Cutting a C₁₈H₁₀ hydrocarbon with two squares and three hexagons into fragments: lower bounds in the Hubbard model

The molecule is C₁₈H₁₀, with the SMILES C1=CC2=CC3=C4C(=CC=C3C=C12)C=CC1=CC=C14. Its 18 carbons, numbered in that order, have one π orbital each, and the 22 bonds are 1–2–…–12, 13–14–15–16–17–18, 1–12, 3–12, 5–10, 6–18, 7–13 and 15–18. The Hamiltonian is H = −t Σ hᵢⱼ + U Σ nᵢ↑nᵢ↓, where hᵢⱼ = Σσ (c†ᵢσ cⱼσ + h.c.) hops along a bond. Here t = 1 and U = 3, so energies are in units of t.

We bound E₀, the lowest energy of this finite lattice model with 18 π electrons, using interacting pieces of at most six atoms.

Bounds are rounded outwards (lower ones down, upper ones up), unless marked “about”. Gaps and percentages come from the printed numbers.

From above, the best determinant found, which breaks spin symmetry with |n↑ − n↓| up to 0.73, gives −12.246 and a matrix-product state of bond dimension 200 gives E₀ ≤ −13.872, with a hopping energy of −21.3. For a lower bound, put xᵢ = nᵢ − 1 and qᵢ = xᵢ²/2. Since Σxᵢ = 0, the on-site terms equal 3Σqᵢ. If H is cut into pieces, E₀ is at least the sum of their lowest eigenvalues, each taken over all electron numbers N and spins S (Anderson's bound).

Start with the squares and hexagons. Each term is shared equally among those of the five pieces that contain it. Like pieces share a row.

piece | how many | N, S | energy ≥
−(h₁₂ + h₁,₁₂ + h₂₃) − (1/2)h₃,₁₂ + 3(q₁ + q₂) + (3/2)(q₃ + q₁₂) | 2 | 4, 0 | −2.505
−(h₃₄ + h₄₅ + h₁₀,₁₁ + h₁₁,₁₂) − (1/2)(h₃,₁₂ + h₅,₁₀) + (3/2)(q₃ + q₅ + q₁₀ + q₁₂) + 3(q₄ + q₁₁) | 1 | 6, 0 | −4.242
−(h₅₆ + h₇₈ + h₈₉ + h₉,₁₀) − (1/2)(h₅,₁₀ + h₆₇) + (3/2)(q₅ + q₆ + q₇ + q₁₀) + 3(q₈ + q₉) | 2 | 6, 0 | −4.425

So E₀ ≥ −2×2.505 − 4.242 − 2×4.425 = −18.102. The pieces' ground states disagree: ⟨h₃,₁₂⟩ is −0.07 in {1, 2, 3, 12} but 1.06 in {3, 4, 5, 10, 11, 12} (the trial state has 0.81), and ⟨q₁₈⟩ is 0.110 in {15, 16, 17, 18} but 0.178 in {6, 7, 13, 14, 15, 18} (the trial state has 0.141). Moving a little of a term to the piece where it contributes the higher energy raises the sum.

The next table tunes the shares, then adds a free-electron piece that spans the whole graph (its minimum is −Σ|one-electron levels|), and then lets overlapping pieces trade terms Sᵢ·Sⱼ, xᵢxⱼ and longer hops that cancel in the sum. A piece that lies inside a larger one is dropped.

pieces | how many | atoms in each | equal | tuned | free piece | trades | gap/hopping energy | seconds
bonds | 22 | 2 | −32.56 | −32.53 | −21.28 | −21.28 | 35% | 3.5
stars (an atom and its neighbours) | 18 | 3–4 | −19.49 | −17.34 | −17.09 | −17.01 | 15% | 5.5
connected triples | 34 | 3 | −21.97 | −20.42 | −18.42 | −18.39 | 21% | 17
squares and hexagons | 5 | 4–6 | −18.11 | −17.64 | −17.08 | −16.92 | 14% | 6.3
connected sets of four | 54 | 4 | −21.40 | −16.32 | −16.32 | −15.78 | 9.0% | 71
bonds with all their neighbours | 16 | 4–6 | −18.68 | −15.60 | −15.60 | −14.93 | 5.0% | 58

For the bonds with all their neighbours, the three steps remove 64%, 0% and 14% of the equal shares' gap. The connected sets of four end above the squares and hexagons, although the latter have up to six atoms. Without the free piece, the tuned bonds do worse than simply dropping U, which gives about −24.26.

Here is a whole certificate on the squares and hexagons, with the shares from the column “trades” rounded. A piece's slack is its mean in the trial state less its bound.

piece | copies | N, S | energy ≥ | slack
−0.9h₁₂ − 0.8(h₁,₁₂ + h₂₃ + h₃,₁₂) + 3(q₁ + q₂) + 1.2(q₃ + q₁₂) − 0.9x₃x₁₂ − 0.2S₃·S₁₂ | 1 | 4, 0 | −2.003 | 0.359
−0.8(h₃₄ + h₁₀,₁₁) − 0.1(h₃,₁₀ + h₃,₁₂ + h₅,₁₂) − 0.7h₄₅ − 0.4h₅,₁₀ − 0.9h₁₁,₁₂ + 1.8(q₃ + q₁₂) + 3(q₄ + q₁₁) + 1.9q₅ + 1.6q₁₀ + 0.9x₃x₁₂ − 0.1x₅x₁₀ + 0.2S₃·S₁₂ − 0.3S₅·S₁₀ | 1 | 6, 0 | −2.567 | 0.511
−0.3(h₅₆ + h₅,₁₀) − 0.1(h₅₈ + h₆₉ + h₇,₁₀) − 0.2h₆₇ − 0.7h₇₈ − h₈₉ − 0.8h₉,₁₀ + 1.1q₅ + 1.3q₆ + 1.5q₇ + 3(q₈ + q₉) + 1.4q₁₀ + 0.1(x₅x₁₀ + x₆x₇) + 0.3S₅·S₁₀ | 1 | 6, 0 | −2.291 | 0.555
−0.4(h₆₇ + h₆,₁₈) − 0.1(h₆,₁₄ + h₇,₁₅ + h₁₅,₁₈) − 0.7h₇,₁₃ − h₁₃,₁₄ − 0.9h₁₄,₁₅ + 1.7q₆ + 1.5q₇ + 3(q₁₃ + q₁₄) + 1.8q₁₅ + 1.3q₁₈ − 0.1x₆x₇ + 0.8x₁₅x₁₈ + 0.3S₁₅·S₁₈ | 1 | 6, 0 | −2.510 | 0.483
−0.8(h₁₅,₁₆ + h₁₇,₁₈) − 0.7h₁₅,₁₈ − 0.9h₁₆,₁₇ + 1.2q₁₅ + 3(q₁₆ + q₁₇) + 1.7q₁₈ − 0.8x₁₅x₁₈ − 0.3S₁₅·S₁₈ | 1 | 4, 0 | −1.873 | 0.345
−0.1(h₁₂ + h₃,₁₂ + h₁₁,₁₂ + h₁₄,₁₅ + h₁₆,₁₇) − 0.2(h₁,₁₂ + h₂₃ + h₃₄ + h₉,₁₀ + h₁₀,₁₁ + h₁₅,₁₆ + h₁₅,₁₈ + h₁₇,₁₈) + 0.1(h₃,₁₀ + h₅₈ + h₅,₁₂ + h₆₉ + h₆,₁₄ + h₇,₁₀ + h₇,₁₅) − 0.3(h₄₅ + h₅,₁₀ + h₇₈ + h₇,₁₃) − 0.7h₅₆ − 0.4h₆₇ − 0.6h₆,₁₈ | 1 | free | −5.779 | 0.896

So E₀ ≥ −2.003 − 2.567 − 2.291 − 2.510 − 1.873 − 5.779 = −17.023. The slacks add up to 3.149, which is this certificate's gap up to rounding, and 28% of that lies in the free piece. The best entry in the table of all the cuts gives −14.93 ≤ E₀ ≤ −13.872.